A ring of 21 squares around 1/3 of a flux quantum

· · A B C · ·
· · D ○ E · ·
· · F ○ G · ·
· H I ○ J K L
· M N ○ ○ O ·
P Q R S T U ·

A flux f = 1/3 threads the hole ○, and the lettered unit squares are field-free, with Neumann walls. Bound the lowest eigenvalue λ₁ of the continuum magnetic Laplacian.

Bounds, including those on the difference between two levels, are rounded outwards (lower ones down, upper ones up). Gaps and that difference come from the printed bounds.

For an upper bound, let ψ have constant modulus, and let its phase change only across the strips from the hole to the outside: B, D, E, F, G, O, S and T of length 1; HI and MN of length 2; JKL of length 3; CEGJ of length 4. They cross at right angles in E, G and J, and add like resistors, to Σ1/length = 115/12, so λ₁ ≤ (2π/3)²/(21×115/12) ≤ 0.0218.

From below, split ψ into its means on the squares and a remainder, which costs at least π². That gives 1/λ₁ ≤ 1/a + 1/π², where a is the lowest level of the squares' graph Laplacian, with the phase 2π/3 on RS. Less 0.0132, that matrix has these Gaussian pivots:

square | neighbours | diagonal | pivot
A | B D | 1.9868 | 1.987
B | A C | 1.9868 | 1.483
C | B E | 1.9868 | 1.313
D | A F | 1.9868 | 1.225
E | C G | 1.9868 | 1.170
F | D I | 1.9868 | 1.132
G | E J | 1.9868 | 1.104
H | I M | 1.9868 | 1.987
I | F H N | 2.9868 | 1.577
J | G K | 1.9868 | 1.068
K | J L O | 2.9868 | 2.050
L | K | 0.9868 | 0.499
M | H N Q | 2.9868 | 2.319
N | I M R | 2.9868 | 1.579
O | K U | 1.9868 | 1.014
P | Q | 0.9868 | 0.987
Q | M P R | 2.9868 | 1.332
R | N Q S | 2.9868 | 0.948
S | R T | 1.9868 | 0.932
T | S U | 1.9868 | 0.914
U | O T | 1.9868 | 0.0017

All 21 are positive, so a > 0.0132 and λ₁ ≥ 0.0131. On Crouzeix–Raviart triangles of diameter h:

h | edges | Liu's bound | linear Ritz | gap/Ritz | time
1 | 145 | 0.0147 | 0.0179 | 18% | 20 ms
1/2 | 542 | 0.0154 | 0.0168 | 8.3% | 40 ms
1/4 | 2092 | 0.01582 | 0.01634 | 3.2% | 80 ms
1/8 | 8216 | 0.01596 | 0.01617 | 1.3% | 0.4 s

Given Liu's bound on a higher level, Lehmann–Goerisch with quartic elements encloses two.

f | graph bound | given | λ₁ | λ₂ | strips' bound
1/10 | 0.00121 | λ₃ ≥ 0.188 | 0.001476 to 0.001477 | 0.1071 to 0.1072 | 4π²/20125 ≤ 0.00197
1/5 | 0.00485 | λ₃ ≥ 0.208 | 0.005876 to 0.005877 | 0.08983 to 0.08984 | 16π²/20125 ≤ 0.00785
3/10 | 0.0107 | λ₃ ≥ 0.229 | 0.01308 to 0.01309 | 0.07127 to 0.07128 | 36π²/20125 ≤ 0.0177
1/3 | 0.0131 | λ₃ ≥ 0.235 | 0.01606 to 0.01607 | 0.06535 to 0.06536 | 16π²/7245 ≤ 0.0218
2/5 | 0.0185 | λ₃ ≥ 0.245 | 0.02268 to 0.02269 | 0.05435 to 0.05437 | 64π²/20125 ≤ 0.0314
9/20 | 0.0225 | λ₃ ≥ 0.25 | 0.02770 to 0.02771 | 0.04746 to 0.04747 | 81π²/20125 ≤ 0.0398
1/2 | 0.0246 | λ₃ ≥ 0.252 | 0.03047 to 0.03048 | 0.04406 to 0.04407 | 4π²/805 ≤ 0.0491

At f = 1/2 they avoid crossing by 0.0135 to 0.0136, and the lower quartic state has these probabilities, in percent and uncertified:

  ·   · 2.4 1.2 0.4   ·   ·
  ·   · 3.9   ○ 0.1   ·   ·
  ·   · 5.9   ○ 0.3   ·   ·
  · 8.3 7.7   ○ 1.0 1.8 2.1
  · 8.8 8.4   ○   ○ 3.0   ·
9.6 9.2 8.5 7.3 5.7 4.4   ·